Is the CCSD density matrix that of any state? Cis-hex-3-ene-1,5-diyne (C₆H₄) with C1–C2 at 1.7 Å, (8e, 8o)

The model geometry is planar C2v, with these bond lengths in Å: C1–C2, C5–C6 1.20; C2–C3, C4–C5 1.41; C3–C4 1.33; C1–H1, C6–H4 1.05; C3–H2, C4–H3 1.09. Angles: C2–C1–H1 180°, C1–C2–C3 180°, C4–C5–C6 180°, C5–C6–H4 180°, H2–C3–C4 121°, C2–C3–C4 124°. Dihedral: C2–C3–C4–C5 0°. From there C1–C2 is set to 1.7 Å, the pieces moving rigidly. H is the Coulomb Hamiltonian of 8 electrons in the 8 natural orbitals of a ¹A′ CASSCF/6-31G solution, with 16 inner orbitals (14 a′, 2 a″) kept full. This finite model is defined by its integrals in double precision, and its lower bounds say nothing about the continuum.

Orbitals (Cs labels; main atomic weights):
1 (a′): σ(C2–C3); C3 2p 40%, C2 2s 29%, C2 2p 21%
2 (a′): σ(C1–C2); C1 2p 28%, C2 2p 26%, C2 2s 24%
3 (a″): π(C1–C2); C1 2p 50%, C2 2p 46%
4 (a′): in-plane π(C1–C2); C1 2p 51%, C2 2p 48%
5 (a′): in-plane π*(C1–C2); C2 2p 49%, C1 2p 49%
6 (a″): π*(C1–C2); C1 2p 50%, C2 2p 45%
7 (a′): σ*(C1–C2); C2 2s 32%, C1 2s 27%, C1 2p 19%
8 (a′): σ*(C2–C3); C2 2p 35%, C3 2p 29%, C3 2s 19%

The determinant Φ with occupations |22220000⟩ lies at −229.0393 hartree. E is H's lowest singlet eigenvalue, in millihartree (mEh) from there, and −E will be called the correlation energy. Which positivity conditions do the CCSD moments break, and does that take the CCSD energy below E?

Energy bounds are rounded outwards (lower ones down, upper ones up), and the Hartree–Fock, MP2, CCSD and CCSD(T) energies towards E. The bounds' gaps, and the percentages that follow, come from the printed numbers.

⟨H⟩ is linear in the one- and two-electron density matrices (the moments), so its minimum under conditions that every state obeys is a lower bound, here certified in interval arithmetic. The minimizing moments are called the optimum. With annihilators a, occupations n = a†a and their total N, ⟨B†B⟩ ≥ 0 for any linear combination B of monomials aa (D), a†a† (Q) or a†a (G). For aaa (T1) or a†aa (T2), the three-electron terms cancel in ⟨B†B + BB†⟩ ≥ 0. The moments are spin-invariant, and obey the sum rules ⟨X(N − 8)⟩ = ⟨XS_z⟩ = 0 for X = 1 or a†a.

Full CI (924 ¹A′ functions) gives a state Ψ with the leading weights |22220000⟩ 0.755, |22202000⟩ 0.058, |22020200⟩ 0.054, |22111100⟩ 0.048, |21211010⟩ 0.019, |21120110⟩ 0.018. Ψ proves E ≤ −220.87 and is numerically exact, so a lower bound's gap to that is its own slack. MP2, CCSD (iterated from the CISD amplitudes) and CCSD(T) are floating-point values for the same H, on the restricted Hartree–Fock solution that Φ relaxes to. Its HOMO–LUMO gap is 0.45 hartree. In mEh from Φ, it lies at −1.98, MP2 at −188.77, CCSD at −214.42 and CCSD(T) at −220.67.

The CCSD moments are symmetrized matrix elements between its left (Λ) and right states. They obey the sum rules and give its energy, but since the two states differ, squares need not be positive. Like the optima, they are uncertified. In this selection, n with no arrow counts both spins, and S is an orbital's spin.
rounded mean of | Ψ | CCSD | DQG+T1+T2 | DQG
n₁ | 1.983 | 1.983 | 1.982 | 1.976
n₂ | 1.927 | 1.929 | 1.924 | 1.920
n₃ | 1.778 | 1.778 | 1.771 | 1.775
n₄ | 1.767 | 1.769 | 1.763 | 1.767
n₅ | 0.230 | 0.229 | 0.234 | 0.229
n₆ | 0.220 | 0.220 | 0.227 | 0.220
n₇ | 0.081 | 0.078 | 0.085 | 0.092
n₈ | 0.014 | 0.014 | 0.014 | 0.021
a†₅↑a†₅↓a₄↓a₄↑ | −0.250 | −0.250 | −0.249 | −0.253
a†₆↑a†₆↓a₃↓a₃↑ | −0.243 | −0.245 | −0.244 | −0.248
a†₇↑a†₇↓a₂↓a₂↑ | −0.105 | −0.104 | −0.105 | −0.112
S₃·S₄ | −0.036 | −0.047 | −0.041 | −0.029
S₂·S₄ | −0.017 | −0.018 | −0.017 | −0.020

An eigenvalue is the least value of a condition's mean square over B with coefficients of norm 1. For the CCSD moments:
condition | eigenvalue | its operator B
D | −0.0064 | 0.68 a₅↓a₅↑ − 0.65 a₆↓a₆↑ + 0.20 a₄↓a₄↑ − 0.18 a₃↓a₃↑ + 0.10 a₅↓a₄↑ + …
Q | −0.0062 | 0.68 a†₄↑a†₄↓ − 0.66 a†₃↑a†₃↓ + 0.19 a†₅↑a†₅↓ − 0.18 a†₆↑a†₆↓ + …
G | −0.0094 | 0.49 a†₃↑a₆↑ + 0.49 a†₃↓a₆↓ − 0.48 a†₄↑a₅↑ − 0.48 a†₄↓a₅↓ + 0.10 a†₆↑a₃↑ + …
T1 | −0.0034 | 0.54 a₈↑a₄↓a₄↑ − 0.49 a₈↑a₃↓a₃↑ − 0.33 a₇↑a₄↓a₄↑ + 0.30 a₇↑a₃↓a₃↑ + 0.21 a₅↑a₄↓a₂↑ + …
T2 | −0.013 | 0.45 n₅↑a₄↑ + 0.40 n₅↓a₄↑ − 0.32 a†₄↓a₅↓a₅↑ + 0.24 a†₆↓a₅↓a₃↑ − 0.20 a†₄↓a₅↓a₄↑ + …

CCSD violates D, for example on orbitals 4 [in-plane π(C1–C2)] and 5 [in-plane π*(C1–C2)]. Take B₁ = a₄↓a₄↑ and B₂ = a₅↓a₅↑.
rounded mean of | Ψ | CCSD
B₁†B₁ = n₄↑n₄↓ | 0.8460 | 0.8406
B₂†B₂ = n₅↑n₅↓ | 0.0776 | 0.0704
B₁†B₂ = a†₄↑a†₄↓a₅↓a₅↑ | −0.2501 | −0.2502
In the last column the cross term's size exceeds the Cauchy–Schwarz limit √(0.8406×0.0704) = 0.2433. For B = B₁ + 3B₂, ⟨B†B⟩ = 0.8406 + 9×0.0704 − 6×0.2502 = −0.0270, against 0.0438 in Ψ.

CCSD violates Q, for example on orbitals 3 [π(C1–C2)] and 6 [π*(C1–C2)]. Take B₁ = a†₆↑a†₆↓ and B₂ = a†₃↑a†₃↓.
rounded mean of | Ψ | CCSD
B₁†B₁ = (1−n₆↑)(1−n₆↓) = 1 − n₆↑ − n₆↓ + n₆↑n₆↓ | 0.8530 | 0.8466
B₂†B₂ = (1−n₃↑)(1−n₃↓) = 1 − n₃↑ − n₃↓ + n₃↑n₃↓ | 0.0741 | 0.0679
B₁†B₂ = a₆↓a₆↑a†₃↑a†₃↓ = a†₃↑a†₃↓a₆↓a₆↑ | −0.2434 | −0.2450
In the last column the cross term's size exceeds the Cauchy–Schwarz limit √(0.8466×0.0679) = 0.2398. For B = 2B₁ + 7B₂, ⟨B†B⟩ = 4×0.8466 + 49×0.0679 − 28×0.2450 = −0.1465, against 0.2277 in Ψ.

CCSD violates G, for example on orbitals 3 [π(C1–C2)], 4 [in-plane π(C1–C2)], 5 [in-plane π*(C1–C2)] and 6 [π*(C1–C2)]. Take B₁ = a†₆↓a₄↓ and B₂ = a†₃↑a₅↑.
rounded mean of | Ψ | CCSD
B₁†B₁ = n₄↓(1−n₆↓) = n₄↓ − n₄↓n₆↓ | 0.8015 | 0.7904
B₂†B₂ = (1−n₃↑)n₅↑ = n₅↑ − n₃↑n₅↑ | 0.0278 | 0.0160
B₁†B₂ = a†₄↓a₆↓a†₃↑a₅↑ = a†₃↑a†₄↓a₆↓a₅↑ | −0.1057 | −0.1256
In the last column the cross term's size exceeds the Cauchy–Schwarz limit √(0.7904×0.0160) = 0.1125. For B = B₁ + 5B₂, ⟨B†B⟩ = 0.7904 + 25×0.0160 − 10×0.1256 = −0.0656, against 0.4395 in Ψ.

CCSD violates T1, for example on orbitals 3 [π(C1–C2)], 4 [in-plane π(C1–C2)], 5 [in-plane π*(C1–C2)], 6 [π*(C1–C2)] and 8 [σ*(C2–C3)]. Take B₁ = a₈↑a₆↓a₆↑, B₂ = a₈↑a₅↓a₅↑, B₃ = a₈↑a₄↓a₄↑ and B₄ = a₈↑a₃↓a₃↑ (braces are anticommutators).
rounded mean of | Ψ | CCSD
{B₁†, B₁} = n₆↑n₆↓n₈↑ + (1−n₆↑)(1−n₆↓)(1−n₈↑) = 1 − n₆↑ − n₆↓ − n₈↑ + n₆↑n₆↓ + n₆↑n₈↑ + n₆↓n₈↑ | 0.84838 | 0.84053
{B₂†, B₂} = n₅↑n₅↓n₈↑ + (1−n₅↑)(1−n₅↓)(1−n₈↑) | 0.84284 | 0.83566
{B₃†, B₃} = n₄↑n₄↓n₈↑ + (1−n₄↑)(1−n₄↓)(1−n₈↑) | 0.08324 | 0.07742
{B₄†, B₄} = n₃↑n₃↓n₈↑ + (1−n₃↑)(1−n₃↓)(1−n₈↑) | 0.07873 | 0.07399
{B₁†, B₂} = [n₈↑ + (1−n₈↑)]a†₆↑a†₆↓a₅↓a₅↑ = a†₆↑a†₆↓a₅↓a₅↑ | 0.00972 | 0.00967
{B₁†, B₃} = [n₈↑ + (1−n₈↑)]a†₆↑a†₆↓a₄↓a₄↑ = a†₆↑a†₆↓a₄↓a₄↑ | −0.01968 | −0.01521
{B₁†, B₄} = [n₈↑ + (1−n₈↑)]a†₆↑a†₆↓a₃↓a₃↑ = a†₆↑a†₆↓a₃↓a₃↑ | −0.24342 | −0.24496
{B₂†, B₃} = [n₈↑ + (1−n₈↑)]a†₅↑a†₅↓a₄↓a₄↑ = a†₅↑a†₅↓a₄↓a₄↑ | −0.25014 | −0.25022
{B₂†, B₄} = [n₈↑ + (1−n₈↑)]a†₅↑a†₅↓a₃↓a₃↑ = a†₅↑a†₅↓a₃↓a₃↑ | −0.01896 | −0.01479
{B₃†, B₄} = [n₈↑ + (1−n₈↑)]a†₄↑a†₄↓a₃↓a₃↑ = a†₄↑a†₄↓a₃↓a₃↑ | 0.01063 | 0.01068
For B = 2B₁ − 2B₂ − 7B₃ + 7B₄, the last column gives ⟨B†B + BB†⟩ = 4×0.84053 + 4×0.83566 + 49×0.07742 + 49×0.07399 − 8×0.00967 + 28×0.01521 − 28×0.24496 − 28×0.25022 + 28×0.01479 − 98×0.01068 = −0.02519, against 0.84415 in Ψ.

CCSD violates T2, for example on orbitals 5 [in-plane π*(C1–C2)], 6 [π*(C1–C2)], 7 [σ*(C1–C2)] and 8 [σ*(C2–C3)]. Take B₁ = a†₅↓a₇↑a₅↑, B₂ = a†₆↓a₇↑a₆↑ and B₃ = a†₈↓a₈↑a₇↑.
rounded mean of | Ψ | CCSD
{B₁†, B₁} = n₅↑(1−n₅↓)n₇↑ + (1−n₅↑)n₅↓(1−n₇↑) = n₅↓ − n₅↑n₅↓ + n₅↑n₇↑ − n₅↓n₇↑ | 0.02648 | 0.03189
{B₂†, B₂} = n₆↑(1−n₆↓)n₇↑ + (1−n₆↑)n₆↓(1−n₇↑) | 0.02640 | 0.03161
{B₃†, B₃} = n₇↑n₈↑(1−n₈↓) + (1−n₇↑)(1−n₈↑)n₈↓ | 0.00205 | 0.00206
{B₁†, B₂} = [n₇↑ + (1−n₇↑)]a†₅↑a†₆↓a₆↑a₅↓ = a†₅↑a†₆↓a₆↑a₅↓ | −0.02432 | −0.03141
{B₁†, B₃} = −[n₇↑ + (1−n₇↑)]a†₅↑a†₈↓a₈↑a₅↓ = −a†₅↑a†₈↓a₈↑a₅↓ | 0.00088 | 0.00094
{B₂†, B₃} = −[n₇↑ + (1−n₇↑)]a†₆↑a†₈↓a₈↑a₆↓ = −a†₆↑a†₈↓a₈↑a₆↓ | 0.00072 | 0.00077
For B = B₁ + B₂ − B₃, the last column gives ⟨B†B + BB†⟩ = 0.03189 + 0.03161 + 0.00206 − 2×0.03141 − 2×0.00094 − 2×0.00077 = −0.00068, against 0.00309 in Ψ.

The lower bounds L are:
conditions | L | gap over −E | seconds
DQ | −1351.95 | 512% | 0.1
DQG | −244.13 | 11% | 0.2
DQG+T1 | −232.48 | 5.3% | 0.5
DQG+T1+T2 | −224.18 | 1.5% | 3.9
Each comes with an identity ⟨H⟩ − L = a sum of squares, which holds for any moments that obey the sum rules. Split by condition, the certificates found give, in mEh:
certificate | moments | D | Q | G | T1 | T2 | rounding | ⟨H⟩ − L
DQ | Ψ | 566.77 | 564.30 | – | – | – | 0.01 | 1131.08
DQ | CCSD | 568.90 | 568.64 | – | – | – | −0.01 | 1137.53
DQG | Ψ | 2.87 | 4.22 | 16.15 | – | – | 0.02 | 23.26
DQG | CCSD | 2.23 | 3.90 | 23.58 | – | – | 0.00 | 29.71
DQG+T1 | Ψ | 0.33 | 0.73 | 5.62 | 4.91 | – | 0.02 | 11.61
DQG+T1 | CCSD | −0.13 | −0.66 | 14.45 | 4.40 | – | 0.00 | 18.06
DQG+T1+T2 | Ψ | 0.02 | 0.07 | 1.23 | 0.00 | 1.97 | 0.02 | 3.31
DQG+T1+T2 | CCSD | 0.01 | −0.07 | 7.69 | 0.00 | 2.13 | 0.00 | 9.76

CCSD is at least 6.45 mEh above E (about 2.9% of −E), although no state has its moments. CCSD(T) is at least 0.20 mEh above E (about 0.091% of −E). MP2 is at least 32.10 mEh above E (about 15% of −E).